Quantum Max Cut on an open chain of 13, with weights

On 13 qubits, hᵢⱼ = (1 − SWAPᵢⱼ)/2 projects on a singlet. Bound the top eigenvalue λ of Σ w hᵢⱼ over the 12 edges:
w = 3 on 5–6, 8–9
w = 2 on 3–4, 4–5, 6–7, 7–8, 9–10, 10–11
w = 1 on 1–2, 2–3, 11–12, 12–13

Bounds are rounded outwards (lower ones down, upper ones up). Percentages come from the printed bounds, and the share of λ that the matching achieves is rounded down.

Any state's score bounds λ from below. A maximum cut, {1,3,5,7,9,11,13} | {2,4,6,8,10,12}, takes every edge, and scores 22/2 as a product state. Singlets on the matching 1–2, 3–4, 5–6, 8–9, 10–11, 12–13 leave 1/4 on the other edges, and score 12 + 10/4 = 14.5.

From above, a star of d edges has Σh ≤ (d+1)/2, so the positive parts of 2⟨h⟩ − 1 form a fractional matching. Its dual, yᵢ + yⱼ ≥ w with y = 3 on {8}, 2 on {6,10} and 1 on {1,3,4,5,12} (0 elsewhere), gives λ ≤ (22 + 12)/2 = 17.

Squares of Hermitian operators are nonnegative, and expand by h² = h and {hᵢⱼ, hᵢₖ} = (hᵢⱼ + hᵢₖ − hⱼₖ)/2. Images are under (1 13)(2 12)(3 11)(4 10)(5 9)(6 8).
  (3 − 2(h₁,₂ + h₂,₃))² = 9 − 6(h₁,₂ + h₂,₃) − 2h₁,₃, weight 15, 2 images
  (4 − 3h₃,₄ − 2h₄,₅)² = 16 − 12h₃,₄ − 9h₄,₅ − 3h₃,₅, weight 15, 2 images
  (4 − 2h₄,₅ − 3h₅,₆)² = 16 − 9h₄,₅ − 12h₅,₆ − 3h₄,₆, weight 5, 2 images
  (7 − 5h₅,₆ − 4h₆,₇)² = 49 − 35h₅,₆ − 30h₆,₇ − 10h₅,₇, weight 6, 2 images
The weighted sum is ≥ 0, with constant 2×15×9 + 2×15×16 + 2×5×16 + 2×6×49 = 1498. Dropping non-edges, each coefficient of −h should reach 90w:
  1–2, 12–13: 15×6 = 90
  2–3, 11–12: 15×6 = 90
  3–4, 10–11: 15×12 = 180
  4–5, 9–10: 15×9 + 5×9 = 180
  5–6, 8–9: 5×12 + 6×35 = 270
  6–7, 7–8: 6×30 = 180
So λ ≤ 1498/90 < 16.6445.

Diagonalization certifies 15.7526 ≤ λ ≤ 15.7527. Measured from the lower end, the stars are 7.9% off and these squares 5.7%. At level k of a hierarchy, a semidefinite program finds the best sum of squares of degree-k polynomials in Paulis or swaps:
  Pauli level 1 (42 moments): λ ≤ 22.0001, 40% off
  swap level 1 (1137 moments, 0.7 s): λ ≤ 15.9235, 1.1% off
  Pauli level 2 (1137 moments, 2 s): λ ≤ 15.7680, 0.098% off
  swap level 1 plus products of two edges (2235 moments, 5 s): λ ≤ 15.7545, 0.012% off

Uncertified ⟨h⟩ at swap level 1 (in brackets, the top eigenstate), for one edge of each symmetry class: 0.91 (0.94) on 1–2, 0.51 (0.45) on 2–3, 0.85 (0.87) on 3–4, 0.57 (0.53) on 4–5, 0.81 (0.83) on 5–6, 0.64 (0.60) on 6–7.

By the printed squares alone, the matching achieves 14.5/16.6445 ≥ 87.1% of λ.